The best order of 6 unequal screened charges in a linear harmonic trap

6 classical particles move on the x axis: 2 of kind A (charge q = 2, trap energy 0.5x²), 1 of kind B (charge q = 4, trap energy 0.5x²) and 3 of kind C (charge q = 9, trap energy 0.5x²). A pair at distance r adds qq′ exp(−r)/r. Find the order in the ground state, and enclose its energy E₀.

Bounds, including the cost of other orders, are rounded outwards (lower ones down, upper ones up), and the closest rival's energy down and its slack up. Percentages come from the printed bounds.

Clusters first. Write each trap energy as kx²/2. The k total 6, so Lagrange's identity bounds the trap energy below by Σ_pairs kk′r²/12, and each pair can be minimized alone.
pair | number | energy | best r | minimum
AA | 1 | (1/12)r² + 4 exp(−r)/r | 2.092 | 0.6007
AB | 2 | (1/12)r² + 8 exp(−r)/r | 2.435 | 0.7819
AC | 6 | (1/12)r² + 18 exp(−r)/r | 2.871 | 1.0420
BC | 3 | (1/12)r² + 36 exp(−r)/r | 3.271 | 1.3095
CC | 3 | (1/12)r² + 81 exp(−r)/r | 3.768 | 1.6797
So E₀ ≥ 17.38. The sum of a triple's three such pair energies has the minimum (certified as below) AAB 2.733 (×1), AAC 3.294 (×3), BAC 3.744 (×6), CAC 4.378 (×6), CBC 5.504 (×3), CCC 7.185 (×1). Each pair lies in 4 triples, and dividing the total by 4 gives E₀ ≥ 21.26. The 15 clusters of 4, divided by 6, give 25.42. The 6 clusters of 5, divided by 4, give 29.57.

In a fixed order each pair energy is convex in x′ − x, so it lies above its tangent at trial positions, a constant force qq′ e⁻ʳ(1 + r)/r². The particles then decouple. With G the net force on one from the others, minimizing kx²/2 − Gx gives E ≥ E_trial − Σ (kx − G)²/(2k) for that whole order. Take CBAACC at −3.83, −1.79, −0.63, 0.26, 1.77, 4.21. For each later particle, a row gives the distance, the pair energy and the force on that particle.
C₁ | 2.04, 2.29462, 3.4194 | 3.2, 0.22929, 0.3009 | 4.09, 0.07367, 0.0917 | 5.6, 0.05349, 0.063 | 8.04, 0.00325, 0.0037
B₂ | 1.16, 2.16197, 4.0257 | 2.05, 0.50238, 0.7474 | 3.56, 0.28758, 0.3684 | 6, 0.01487, 0.0174
A₃ | 0.89, 1.84564, 3.9194 | 2.4, 0.68038, 0.9639 | 4.84, 0.02941, 0.0355
A₄ | 1.51, 2.63336, 4.3773 | 3.95, 0.08774, 0.11
C₅ | 2.44, 2.89345, 4.0793
particle | G | kx | slack
C₁ | −3.8787 | −3.83 | 0.0012
B₂ | −1.7395 | −1.79 | 0.0013
A₃ | −0.5922 | −0.63 | 0.00071
A₄ | 0.2712 | 0.26 | 6.3×10⁻⁵
C₅ | 1.6933 | 1.77 | 0.0029
C₆ | 4.2459 | 4.21 | 0.00064
The rows' pair energies sum to 2.65432 + 2.9668 + 2.55543 + 2.7211 + 2.89345, and the trap adds 19.59725. The minimum for CBAACC is therefore in [33.3815, 33.3884].

trial for CBAACC | lower | upper | gap/E₀
equal spacing 1.6 from −4, matched to the equilibrium | −201 | 42 | 728%
equilibrium rounded to 0.1 | 32.94 | 33.42 | 1.4%
equilibrium rounded to 0.01 | 33.3815 | 33.3884 | 0.021%
equilibrium rounded to 0.001 | 33.387892 | 33.387975 | 0.00025%
Measured from the final upper bound, the cluster bounds leave 48%, 36%, 24% and 11%.

The closest rival, CABACC, taken at −3.71, −1.93, −0.79, 0.33, 1.84, 4.27, has the unbalanced forces −0.015, −0.032, 0.068, −0.043, −0.037, 0.048, so it can't go below its energy less its slack, 33.993 − 0.006 = 33.987. Certifying all 30 orders (up to reflection) at their equilibria, in interval arithmetic, took 0.04 s. The table has the lowest 14 and the highest two.
rank | order | spacings | E, at least
1 | CBAACC | 2.05, 1.16, 0.89, 1.51, 2.45 | 33.387969
2 | CABACC | 1.78, 1.14, 1.12, 1.51, 2.44 | 33.992
3 | CAABCC | 1.78, 0.92, 1.10, 1.77, 2.43 | 34.292
4 | CACABC | 1.79, 1.48, 1.45, 1.17, 2.03 | 34.73
5 | CAACBC | 1.77, 0.92, 1.43, 1.76, 2.02 | 35.03
6 | CABCAC | 1.77, 1.13, 1.71, 1.47, 1.78 | 35.56
7 | BCAACC | 1.97, 1.51, 0.89, 1.50, 2.43 | 35.94
8 | BCACAC | 1.95, 1.52, 1.45, 1.47, 1.78 | 37.47
9 | BACACC | 1.36, 1.46, 1.46, 1.51, 2.41 | 37.82
10 | BCCAAC | 1.92, 2.16, 1.41, 0.91, 1.76 | 38.11
11 | ACBACC | 1.58, 1.77, 1.10, 1.50, 2.42 | 38.44
12 | ACABCC | 1.59, 1.52, 1.10, 1.75, 2.41 | 38.51
13 | BAACCC | 1.35, 0.91, 1.41, 2.15, 2.39 | 38.70
14 | ACACBC | 1.58, 1.53, 1.44, 1.74, 2.00 | 39.44
29 | AACCCB | 1.02, 1.40, 2.06, 2.11, 1.89 | 45.60
30 | ABCCCA | 1.21, 1.69, 2.05, 2.11, 1.52 | 47.37
The first equilibrium's energy is at most 33.387970. So 33.387969 ≤ E₀ ≤ 33.387970, and the ground state is CBAACC. Any inequivalent order costs at least 0.60 more, about 1.8% of E₀.